A Delsarte–Yudin test of the axes through an eigenspace embedding of the point graph of a generalized hexagon of order (2, 8) as a ground state of 1/r⁶ on ℝP²⁵

N = 819 undirected axes in ℝ²⁶ act as classical particles. Two at an angle θ have the distance r = sin θ. The energy E sums 1/r⁶ over all 334971 pairs, and E₀ is its minimum. The candidate is the axes through the vertices of the point graph of a generalized hexagon of order (2, 8), which is distance-regular with intersection array {18, 16, 16; 1, 1, 9}, projected on the eigenspace −9 of its adjacency matrix and normalized.

Bounds are rounded outwards (lower ones down, upper ones up). Unlike other decimals, differences from a bound (also as percentages) use its printed value, and shares of the slack are rounded so that they add up.

A vertex has 18, 288, 512 others at graph distances 1, 2, 3. The eigenvalue equation for the inner products t_i at distance i reads 18t₁ = −9, 1 + t₁ + 16t₂ = −9t₁, t₁ + t₂ + 16t₃ = −9t₂, so they are −1/2, 1/4, −1/8. Their squares sum to 63/2 over all vertices, which confirms the dimension 819/(63/2) = 26. For axes these inner products are squared.

With t = cos²θ, a pair has f(t) = 1/(1 − t)³. The zonal polynomials of ℝP²⁵ are P₁ = (26t − 1)/25, P₂ = (280t² − 56t + 1)/225, P₃ = (2176t³ − 960t² + 90t − 1)/1305, P₄ = (496128t⁴ − 365568t³ + 76160t² − 4480t + 35)/202275, P₅ = (578816t⁵ − 620160t⁴ + 217056t³ − 28560t² + 1190t − 7)/148335, … Decimals are calculated from unrounded values, and then rounded.
t | partners n | f | P₁ | P₂ | P₃ | P₄ | P₅
1/64 | 512 | 262144/250047 | −19/800 | 11/12800 | 41/296960 | −8.7857×10⁻⁵ | 3.6490×10⁻⁵
1/16 | 288 | 4096/3375 | 1/40 | −1/160 | 1/928 | −83/575360 | −1/1396736
1/4 | 18 | 64/27 | 11/50 | 1/50 | −1/290 | −11/22475 | 53/197780
So E/N = ½ Σ n f = 464.481. The candidate's structure factors S_k = 1 + Σ n P_k are S₁ = 0, S₂ = 0, S₃ = 153/116, S₄ = 260253/287680, S₅ = 1.0233, so it's a 2-design. Any configuration's S_k are sums of squares, and for h = Σ c_k P_k,
2E/N = 819c₀ − h(1) + Σ n (f − h) + Σ_(k≥1) c_k S_k.
A bound needs h ≤ f and c₁, c₂, … ≥ 0.

Interpolating f at its own 1/64, 1/64, 1/16, 1/16, 1/4, 1/4 gives Newton coefficients 262144/250047, 3.19506, 7.04617, 12.7325, 28.4543, 56.9535, and h = 1.15056 + 4.81159 P₁ + 12.5096 P₂ + 23.0856 P₃ + 27.0467 P₄ + 14.5957 P₅. It proves E₀/N ≥ 429.55, and misses the candidate by (c₃S₃ + c₄S₄ + c₅S₅)/2 ≈ 34.9.

In an ideal 2-design, the 818 partners would have Σt = 61/2, Σt² = 19/8. Radau quadrature puts them at 0 and the root of 244t − 19, that is at 0, 0.0779, with weights 426.32, 391.68. Let h touch f nearby. The divided differences of f at 0, 1/13, 1/13 are
order 0: 1, 2197/1728, 2197/1728
order 1: 6097/1728, 28561/6912
order 2: 18083/2304
Newton's products expand as
t = 1/26 + (25/26) P₁
t(t − 1/13) = 11/9464 + (20/169) P₁ + (45/56) P₂
So h = 443131/387072 + (14935/3456) P₁ + (90415/14336) P₂. The slack f − h = (169/6912)t(t − 1/13)²(521 − 794t + 321t²)/(1 − t)³ is nonnegative on [0, 1). Hence E₀/N ≥ (819c₀ − h(1))/2 = (819 × 443131/387072 − 2543/216)/2, and
462.92 ≤ E₀/N ≤ 464.49.

These bounds differ by 1.57, which is 25% of the 6.16 saved over random positions. Of the slack, 12.6% comes from t = 1/64, 1.7% from t = 1/16 and 85.7% from t = 1/4.

Lower degrees give 458.3 (degree 1, contacts at 0.037).